Carrying a lower bound's operators from one molecule to another: 3 electrons in 3 orbitals of H₃C···H···C≡CH with H1 1.20 Å from C2 and 1.45 Å from C6

The reacting complex H₃C···H···C≡CH, with H1 1.20 Å from C2 and 1.45 Å from C6, in a straight line. We keep 3 electrons in 3 localized ROHF/cc-pVDZ orbitals of the doublet, and freeze the other 20. Filled in the mean field: 1 = σ(C2–H1–C6). Half filled: 2 = sp(C2) − sp(C6). Empty: 3 = σ*(H1–C2).

Let a_p and b_p remove an up and a down electron from orbital p, and E_pq = a_p†a_q + b_p†b_q. Then H = Σ h_pq E_pq + ½ Σ (pq|rs) (E_pq E_rs − δ_qr E_ps) is defined by these rounded integrals, with h_pq = h_qp and (pq|rs) = (qp|rs) = (rs|pq). Any others are set to zero. That can drop small repulsion integrals. With that and the rounding, this H is only a model of the active space. Energies are in millihartree.
h11 = −1663, h22 = −1237, h33 = −712, h12 = 12, h13 = −127, h23 = −20
(11|11) = 570, (11|22) = 466, (11|33) = 579, (22|22) = 487, (22|33) = 464, (33|33) = 629
(12|12) = 137, (13|13) = 122, (23|23) = 92
(11|12) = 36, (11|13) = 83, (11|23) = 8, (22|12) = −48, (22|13) = −3, (22|23) = 51, (33|12) = 62, (33|13) = 83, (33|23) = −15
(12|13) = −4, (12|23) = −93, (13|23) = 33

E₀ is the lowest energy of this finite-basis H for 3 electrons with total spin 1/2. ⟨H⟩ is linear in the moments γ_pq = ⟨E_pq⟩ and Γ(pq|rs) = ⟨E_pq E_rs⟩ − δ_qr γ_ps, the spin-free one- and two-electron reduced density matrices (RDMs). As H is real, we can take the state to be real, with γ_pq = γ_qp and Γ(pq|rs) = Γ(rs|pq) = Γ(qp|sr). Minimizing ⟨H⟩ over all values of the moments that meet a chosen set of necessary conditions is a semidefinite program, and gives a lower bound (the variational 2-RDM method, or bootstrap).

Our operators are the excitations E_pq, the triplet excitations M_pq = √6 b_p†a_q, the singlet pairs S_pq = b_q a_p + b_p a_q, the triplet pairs T_pq = √6 a_q a_p, the hole pairs S† and T†, and c_p = √2 a_p and c†. The square roots only clear fractions. Averaging a state over all directions of its spin leaves γ and Γ unchanged, so we always do so, for trial states too. Then γ and Γ determine the averages of our operators' products. Normal ordering gives
⟨M_pq†M_rs⟩ = 3δ_pr γ_qs − Γ(qp|rs) − 2Γ(qs|rp)
⟨T_pq†T_rs⟩ = Γ(pr|qs) − Γ(ps|qr)
For holes, add 2δ_pq w_rs + 2δ_rs w_pq − δ_ps w_rq − δ_rq w_ps to each Γ(pq|rs), where w = δ − γ.

The N-representability conditions that we impose are:
- Sum rules, two for the number of electrons and one for the total spin: Σ γ_pp = 3, Σ_r Γ(pq|rr) = 2γ_pq and Σ Γ(pq|qp) = 0.
- Box bounds: 0 ≤ γ_pp ≤ 2, 0 ≤ Γ(pp|qq) ≤ 4, and any other γ is within ±1 and Γ within ±2.
- ⟨A†A⟩ ≥ 0 for each single operator A above.
- The square O†O has ⟨O†O⟩ ≥ 0 for every real combination O of the operators in a chosen basis, so that their moment matrix ⟨A†B⟩ is positive semidefinite. It has a block for each type of operator, and the constant 1 counts as type E. Complete blocks give the P (S, T), Q (S†, T†) and G (E, M) conditions.

This H is small enough to diagonalize, so we do that first. To make a trial state, we take the main kets of the exact lowest state, and optimize and round their amplitudes. This trial state, which we don't normalize, gives an upper bound. In its kets, pq creates the singlet pair a_p†b_q† + a_q†b_p†, pp creates a_p†b_p†, and a lone p creates a_p†.
ψ = 100|11 2⟩ − 7|33 2⟩ − 5|23 1⟩ + 4|12 3⟩ − 2|11 3⟩ + 2|33 1⟩
Its energy is U ≈ −3219.539, and its correlation energy, counted from its first ket, is 22. The orbitals hold 1.98, 1.00 and 0.02 electrons. By the gap we mean U minus the lower bound, and by a gain or loss a rise or fall of the lower bound. We also solve with complete blocks beforehand, and use that bound and E₀ to judge our progress and decide when to stop.

We start with the operators that act only within orbitals {1, 3} or {2}:
Complete blocks: c, c†
Block E: all but E12, E21, E23 and E32
Block M: M11, M13, M22, M31, M33
Block S: all but S12 and S23
Block S†: all but S12† and S23†
Block T: T13
Block T†: T13†
The bound is then −4273.

At each step we look for single operators or small groups that would rule out the current minimizer, and shortlist them, mainly by cheap estimates that use ψ. We try each candidate by solving again, and keep the one that raises the bound most per operator. Those that we show or work through are picked afterwards: the winner, and a sample that favours large gains and violations. Choices are made before rounding, and ties or very near ties are broken arbitrarily. Gains, losses and computed bounds follow from the rounded gaps, so a very small gain or loss shows as zero. Moments, matrix entries, weights and other diagnostics are each rounded from unrounded values, so they can disagree in the last digits, or show as zero when small. Numbers are computed in floating point unless they are called proved. Proved bounds are rounded outwards, and the windows between them come from the printed numbers, as do percentages. By the minimizer we mean the optimal moments, taken near their analytic centre if they aren't unique.

In tables, O combines the new operators, and perhaps some already in the basis, so that its square has a negative average at the minimizer.

Steps 1 to 5, showing only what we keep:
step | gap | add | O | ⟨O†O⟩ | in ψ | gain
1 | 1053 | M23 | M23 − 0.7 M13 − 0.6 M22 | −16 | 1.0 | 650
2 | 403 | S12† | S12† − S22† | −8.9 | 0.01 | 358
3 | 44.5 | S23† | S11† − 0.9 S23† | −6.3 | 0.84 | 27.9
4 | 16.59 | S23 | S23 + 0.9 S22 | −0.44 | 0.024 | 7.93
5 | 8.66 | S12 | S23 − 0.7 S33 − 0.3 S12 | −0.10 | 0.027 | 6.36

With 5 operators added, the gap is 2.296. We stop here, and accept this gap against the 1.312 that complete blocks would leave. We try removing each operator in turn, and drop 13 that add little. We keep these, with a gap of 2.361:
Complete blocks: S
Block E: 1, E11, E13, E33
Block M: M13, M22, M23, M31
Block S†: all but S13†

The dual solution is a certificate: it writes ⟨H⟩ as the bound plus nonnegative terms, such as weighted squares. A term's slack is its value in ψ, so the slacks add up to the gap and show where the bound, or ψ, falls short. In a tight certificate, an operator's square can therefore have a large weight only if the operator nearly annihilates ψ. A certificate's split into squares isn't unique, so squares that we quote in different places can come from different splits.

The sum-of-squares certificate for the conditions that we chose, rounded to rational numbers and verified in exact arithmetic, proves E₀ ≥ −3221.901. These are some of its main squares:
weight | operator | slack
273 | S12† − 0.2 S22† − 0.13 S23† − 0.05 S11† + … | 0.65
223 | S23 − 0.14 S12 + 0.13 S22 − 0.06 S33 + … | 0.60
162 | M13 + 0.21 M23 + 0.09 M22 − 0.08 M31 | 0.65
60 | S33 + 0.39 S22 + 0.09 S12 + 0.08 S11 | 0.21
To see why S12† and S23† go together, note that S12†|12 3⟩ = 2 S23†|11 2⟩ and S12†|23 1⟩ = −S23†|11 2⟩. In ψ, |12 3⟩, |23 1⟩ and |11 2⟩ have amplitudes 4, −5 and 100, so they cancel in S12† − 0.13 S23†. Its square averages to 0.0031 in ψ, against 0.022 for S12† alone.
Note that S23|23 1⟩ = −2 S12|11 2⟩ and S23|12 3⟩ = S12|11 2⟩. In ψ, |23 1⟩, |12 3⟩ and |11 2⟩ have amplitudes −5, 4 and 100, so they cancel in S23 − 0.14 S12. Its square averages to 0.0026 in ψ, against 0.024 for S23 alone.
Note that M13|33 2⟩ = −M31|11 2⟩. These kets have amplitudes −7 and 100 in ψ, so they cancel in M13 − 0.07 M31. Its square averages to 0.025 in ψ, against 0.054 for M13 alone.

With the trial state, we have proved −3221.901 ≤ E₀ ≤ −3219.538, a window of 2.363, or 11% of ψ's correlation energy. Our earlier diagonalization gave E₀ ≈ −3219.613, so the lower bound is off by 2.288 and the upper by 0.075.

The next molecule: TiH(SH)₂, trigonal planar at the metal, with its Ti–H2 bond stretched from 1.73 to 1.95 Å. We keep 3 electrons in 3 localized ROHF/def2-SVP orbitals of the doublet, and freeze the other 54. Filled in the mean field: 1 = σ(Ti–H2). Half filled: 2 = d(Ti). Empty: 3 = σ*(Ti–H2). We choose molecules whose active orbitals, when localized, have the same pattern of σ and π bonds, if any. We number each one's orbitals to match the last as well as we can, by their integrals and mean-field density, and carry each operator over by those numbers. H now has these integrals:
h11 = −1221, h22 = −1148, h33 = −761, h12 = 35, h13 = 28, h23 = 29
(11|11) = 498, (11|22) = 306, (11|33) = 344, (22|22) = 673, (22|33) = 365, (33|33) = 320
(12|12) = 6, (13|13) = 83, (23|23) = 17
(11|12) = −7, (11|13) = −95, (11|23) = −18, (22|12) = −28, (22|13) = 72, (22|23) = −52, (33|12) = −11, (33|13) = −23, (33|23) = −22
(12|13) = −6, (12|23) = 9, (13|23) = −6

As before, we first diagonalize H, solve with complete blocks, and make a trial state:
ψ = 50|11 2⟩ − 5|33 2⟩ − 2|12 3⟩
Its energy is U ≈ −2494.677, and its correlation energy, counted from its first ket, is 8.7. The orbitals hold 1.98, 1.00 and 0.02 electrons.

With the same 19 operators, the bound is −2500.80 and the gap is 6.12. This is what removing some of them would lose, for the last H and for this one:
operator | loss before | loss now
1 | 0.134 | 300
M22 | 0.594 | 0.76
M31 | 0.594 | 1.74
S13 | 389 | 66.4
S22 | 466 | 115.9
S12† | 79.4 | 19.25
S33† | 1.20 | 0.86

If a square averages to −v at the minimizer, forcing it up to zero should raise the bound by about kv²/2, where k is its stiffness. A new operator often gains more than that, since it allows other squares too. One extra solve gives the stiffness of every square: 1/k = gᵀ(∇²Φ)⁻¹g, where g is the gradient of that average with respect to the independent moments, and Φ = −μ Σ log det is the interior-point solver's barrier, summed over the blocks and scalar inequalities, at the central path's point with μ = gap/200.

Step 1. The gap is 6.12. We try 16 candidates, and show 6.
Terms with most slack, taking at most one from each block: the square of E11 + 0.86 E33 − 0.75 E13 − 1.98 with weight 223 has 2.5; the square of M13 − 0.16 M31 − 0.07 M23 − 0.05 M22 with weight 60 has 1.3; the square of S13 + 0.34 S33 + 0.31 S23 − 0.22 S22 + … with weight 41 has 0.7.
add | lowest eigenvector of the enlarged matrix | eigenvalue −v | eigenvector's square in ψ | k | kv²/2 | gain
E12 | 0.7 E12 − 0.6 E13 + 0.1 E11 − 0.1 + … | −0.088 | 0.022 | 48 | 0.19 | 0.29
E31 | 0.6 E13 − 0.3 E11 + 0.1 E31 + 0.7 + … | −0.013 | 0.0055 | 18000 | 1.5 | 4.41
M11 | 0.7 M11 + 0.6 M23 + 0.5 M13 − 0.06 M31 + … | −0.20 | 0.018 | 18 | 0.36 | 3.68
S13† | 0.7 S13† − 0.5 S12† − 0.5 S11† − 0.1 S23† + … | −0.15 | 0.011 | 74 | 0.83 | 4.77
T12, T13, T23 | T13 − 0.3 T23 + 0.07 T12 | −0.021 | 0.025 | 200 | 0.04 | 0.13
T12†, T13†, T23† | 0.8 T13† + 0.6 T12† − 0.09 T23† | −0.071 | 0.041 | 43 | 0.11 | 0.10
We keep S13†, which puts a singlet pair into σ(Ti–H2) and σ*(Ti–H2). Since S13† puts an electron into the nearly full σ(Ti–H2), it nearly annihilates ψ, and its square averages to only 0.0016 there. The new certificate has S13† in the square of S13† − 0.77 S11† − 0.07 S12† − 0.06 S33† + …, with weight 97, and its cross terms with S13† supply −14 of the coefficient −36 of Γ(11|23) in ⟨H⟩.

Step 2. The gap is 1.349. We try 17 candidates, and show 9.
Terms with most slack: the square of S23 − 0.98 S22 − 0.66 S13 − 0.13 S33 + … with weight 25 has 0.29; the square of S22† − 0.98 S11† + 0.78 S13† + 0.1 S23† + … with weight 24 has 0.27.
(a) The minimizer has Γ(23|33) = −0.008 (0.000 in ψ; coefficient −44 in ⟨H⟩, counting every term with this moment) and Γ(33|33) = 0.026 (0.020 in ψ). For A = M33 and B = M23,
⟨A†A⟩ = 3γ33 − 3Γ(33|33) = 0
⟨A†B⟩ = −3Γ(23|33) = 0.025, ⟨B†B⟩ = 3γ33 − 2Γ(22|33) − Γ(23|32) = 0.05
So O = A − 0.4B has ⟨O†O⟩ = −0.012, against 0.015 in ψ.
Adding M33 would give the enlarged matrix the lowest eigenvalue −0.018, whose eigenvector's square has stiffness 3100, which suggests a gain of 0.50. It gains 0.407.
(b) The minimizer has γ12 = −0.04 (0.00 in ψ; coefficient 70 in ⟨H⟩) and γ33 = 0.0259 (0.0229 in ψ). For A = T13† and B = T23†,
⟨A†A⟩ = 6 − 3γ11 − 3γ33 + Γ(11|33) − Γ(13|31) = 0.0022
⟨A†B⟩ = −3γ12 + Γ(12|33) − Γ(13|32) = 0.141, ⟨B†B⟩ = 6 − 3γ22 − 3γ33 + Γ(22|33) − Γ(23|32) = 2.96
So O = A − 0.05B has ⟨O†O⟩ = −0.0045, against 0.012 in ψ.
Adding T13† and T23† would give eigenvalue −0.0045 and stiffness 13000, so we expect 0.13. They gain 0.114.
(c) The minimizer has Γ(11|12) = −0.05 (0.00 in ψ; coefficient −14 in ⟨H⟩). For A = M11 and B = M12,
⟨A†A⟩ = 3γ11 − 3Γ(11|11) = 0.005
⟨A†B⟩ = 3γ12 − 3Γ(11|12) = 0.031, ⟨B†B⟩ = 3γ22 − 2Γ(11|22) − Γ(12|21) = 0.040
So O = A − 0.6B has ⟨O†O⟩ = −0.018, against 0.020 in ψ.
Adding M11 and M12 would give eigenvalue −0.022 and stiffness 1600, so we expect 0.39. They gain 0.375, and separately they gain 0.233 and 0.159.
Gains from other candidates: M11 → 0.233; M12 → 0.159; M21 → 0.344; T12, T13 and T23 → 0.290; T12† and T13† → 0.047; T12†, T13† and T23† → 0.168.
We keep M33, which flips the spin in σ*(Ti–H2). The new certificate has M33 in the square of M33 + 0.87 M13 − 0.29 M23 − 0.04 M22 + …, with weight 29, and its cross terms with M33 supply 4.6 of the coefficient 17 of Γ(23|32) in ⟨H⟩.

With 2 operators added, the gap is 0.942. We stop here, and accept this gap against the 0.437 that complete blocks would leave. We try removing each operator in turn, and drop the constant, E11, E13 and E33, which add little. The gap is then 0.942.

The sum-of-squares certificate for the conditions that we chose, rounded to rational numbers and verified in exact arithmetic, proves E₀ ≥ −2495.620. These are some of its main squares:
weight | operator | slack
122 | S13† − 0.65 S11† − 0.14 S22† − 0.05 S12† + … | 0.03
80 | M13 + 0.32 M33 − 0.11 M31 − 0.07 M23 + … | 0.13
28 | S33 − 0.68 S23 + 0.23 S22 + 0.12 S11 + … | 0.18
11 | S12† − 0.34 S11† + 0.13 S23† − 0.04 S33† | 0.12
Since S11† puts an electron into the nearly full σ(Ti–H2), it nearly annihilates ψ, and its square averages to only 0.039 there.

With the trial state, we have proved −2495.620 ≤ E₀ ≤ −2494.677, a window of 0.943, or 11% of ψ's correlation energy. Our earlier diagonalization gave E₀ ≈ −2494.789, so the lower bound is off by 0.831 and the upper by 0.112.

Here is a summary, with the gap that each H has if we give it the final basis, or complete blocks:
molecule | gap at first | added | dropped | kept | gap then | with the final basis | with complete blocks
1 | 1053 | 5 | 13 | 19 | 2.361 | 2.308 | 1.312
2 | 6.12 | 2 | 4 | 17 | 0.942 | 0.942 | 0.437